Seven strictly correlated electrons in an exponential dot

In the continuous plane, seven electrons have a density ρ ∝ exp(−2r). Pairs at distance d repel with w = 1/d. V is the least mean repulsion of any plan, a joint distribution of the 7 positions with density ρ.

Bounds on V are rounded outwards (lower ones down, upper ones up), and percentages come from the printed numbers unless stated otherwise.

A first bound uses only ∫r²ρ = 7·1.5 = 10.5. As Σ_{i<j} d² = 7Σ|r_i|² − |Σr_i|², the mean d² of the 21 pairs is at most (1/3)·10.5 = 3.5, and since w is falling and convex in d², V is at least 21 times w at that d²: V ≥ 11.2.

Upper bounds. The mean number N(r) within r is 1, 2, … at r = 0.331, 0.529, 0.730, 0.959, 1.25, 1.72. Cut ρ into 1400 thin annuli of equal weight, deal them into 200 equally likely configurations, optimize each one's angles and rotate it at random. Placing electrons at N(r) = t, 1 + t, 2 + t, … for 0 < t < 1 gives V ≤ 16.468, the zigzag t, 2 − t, 2 + t, 4 − t, 4 + t, … gives 16.312, and annealing the deal gives 16.290 (2 s).

Lower bounds. Suppose w ≥ g = u(r) + u(r′) + Σ_{l≤L} K_l(r, r′) cos lθ at all radii and mutual angles θ, where each kernel K_l is positive semidefinite. Summed over all pairs and self-pairs, its term is a sum of squared multipole moments, which average at least those of ρ (zero for l > 0). So V ≥ 6∫ρu + ½∬ρρK₀ − ½Σ∫ρK_l(r, r). A semidefinite program finds g in 18 radial splines, and interval arithmetic checks it everywhere, lowering it slightly where needed. Gaps to the best plan are relative to its repulsion:
L | unknowns | V ≥ | gap | time | g at r = r′ = 0.84
0 | 171 | 13.125 | 19% | 5 s | 0.595
1 | 342 | 15.693 | 3.7% | 8 s | 0.826 + 0.293 cos θ
2 | 513 | 16.182 | 0.66% | 6 s | 0.946 + 0.458 cos θ + 0.107 cos 2θ
3 | 684 | 16.247 | 0.26% | 9 s | 0.997 + 0.530 cos θ + 0.157 cos 2θ + 0.031 cos 3θ
4 | 855 | no gain | 0.26% | 9 s | 0.997 + 0.530 cos θ + 0.157 cos 2θ + 0.031 cos 3θ
Terms of g under 0.0005 in size are left out.

So 16.247 ≤ V ≤ 16.290. What follows is uncertified. In the best plan, multipole fluctuations account for 8% of the unrounded gap (l = 0), 21% (l = 1), 10% (l = 2) and 3% (l = 3). The rest is any other l, w − g on the plan's pairs, and discretization.

The bound's derivative approximates the Kantorovich potential v = δV/δρ; a trap −v would balance the repulsion. The last three columns are averages over the best plan, for an electron at r and for the count within r:
r | N(r) | ρ | v − v(2.7) | r² × outward force | distance to nearest neighbour | count's variance
0.13 | 0.20 | 3.4 | 5.84 | 0.03 | 0.64 | 0.16
0.24 | 0.59 | 2.8 | 5.57 | 0.16 | 0.63 | 0.24
0.38 | 1.24 | 2.1 | 5.09 | 0.53 | 0.63 | 0.18
0.51 | 1.90 | 1.6 | 4.58 | 1.04 | 0.66 | 0.31
0.63 | 2.51 | 1.3 | 4.09 | 1.58 | 0.69 | 0.41
0.77 | 3.19 | 0.96 | 3.55 | 2.22 | 0.74 | 0.21
0.92 | 3.84 | 0.71 | 3.02 | 2.86 | 0.88 | 0.51
1.1 | 4.52 | 0.49 | 2.46 | 3.51 | 0.91 | 0.45
1.3 | 5.13 | 0.33 | 1.94 | 4.06 | 0.99 | 0.11
1.6 | 5.80 | 0.18 | 1.32 | 4.70 | 1.3 | 0.17
2 | 6.36 | 0.082 | 0.702 | 5.20 | 1.5 | 0.24
2.7 | 6.80 | 0.020 | 0 | 5.59 | 2.1 | 0.16

How closely the rounded series for g follow w at r = r′ = 0.84 (rounded and not yet lowered, they can slightly exceed it):
θ | w | L = 1 | L = 2 | L = 4
15° | 4.560 | 1.109 | 1.481 | 1.667
30° | 2.300 | 1.080 | 1.396 | 1.534
45° | 1.555 | 1.033 | 1.270 | 1.350
60° | 1.190 | 0.973 | 1.122 | 1.153
75° | 0.978 | 0.902 | 0.972 | 0.976
90° | 0.842 | 0.826 | 0.839 | 0.840
105° | 0.750 | 0.750 | 0.735 | 0.746
120° | 0.687 | 0.680 | 0.664 | 0.685
150° | 0.616 | 0.572 | 0.603 | 0.617
180° | 0.595 | 0.533 | 0.595 | 0.593

Each program's dual is a relaxed pair distribution. In any plan 7 + 2⟨Σ_{i<j} cos lθ⟩ is a mean square, but these distributions need to keep it nonnegative only for l ≤ L:
l | L = 1 | L = 2 | L = 4 | plan
1 | 0.5 | 0.1 | 0.2 | 0.2
2 | −29 | 2.1 | 1.4 | 1.0
3 | 21 | −15 | 3 | 4
4 | 32 | 26 | 8 | 16
5 | −11 | −2.9 | 17 | 6
6 | −3 | 14 | 2.2 | 3

Some of the plan's configurations, as radii and angles from the outermost, with their repulsion before rounding:
3.1 at 0°, 1.7 at 173°, 0.84 at 309°, 0.80 at 42°, 0.63 at 226°, 0.60 at 125°, 0.091 at 346°: repulsion 15.7
2.0 at 0°, 1.6 at 96°, 1.1 at 242°, 0.79 at 159°, 0.63 at 323°, 0.48 at 58°, 0.16 at 222°: repulsion 16.4
1.8 at 0°, 1.6 at 89°, 1.2 at 242°, 0.84 at 156°, 0.60 at 319°, 0.43 at 58°, 0.22 at 216°: repulsion 16.5
2.1 at 0°, 1.4 at 92°, 1.1 at 282°, 0.99 at 191°, 0.52 at 12°, 0.40 at 117°, 0.27 at 255°: repulsion 16.3
2.5 at 0°, 1.3 at 91°, 1.3 at 271°, 0.89 at 181°, 0.59 at 1°, 0.32 at 103°, 0.31 at 258°: repulsion 16.1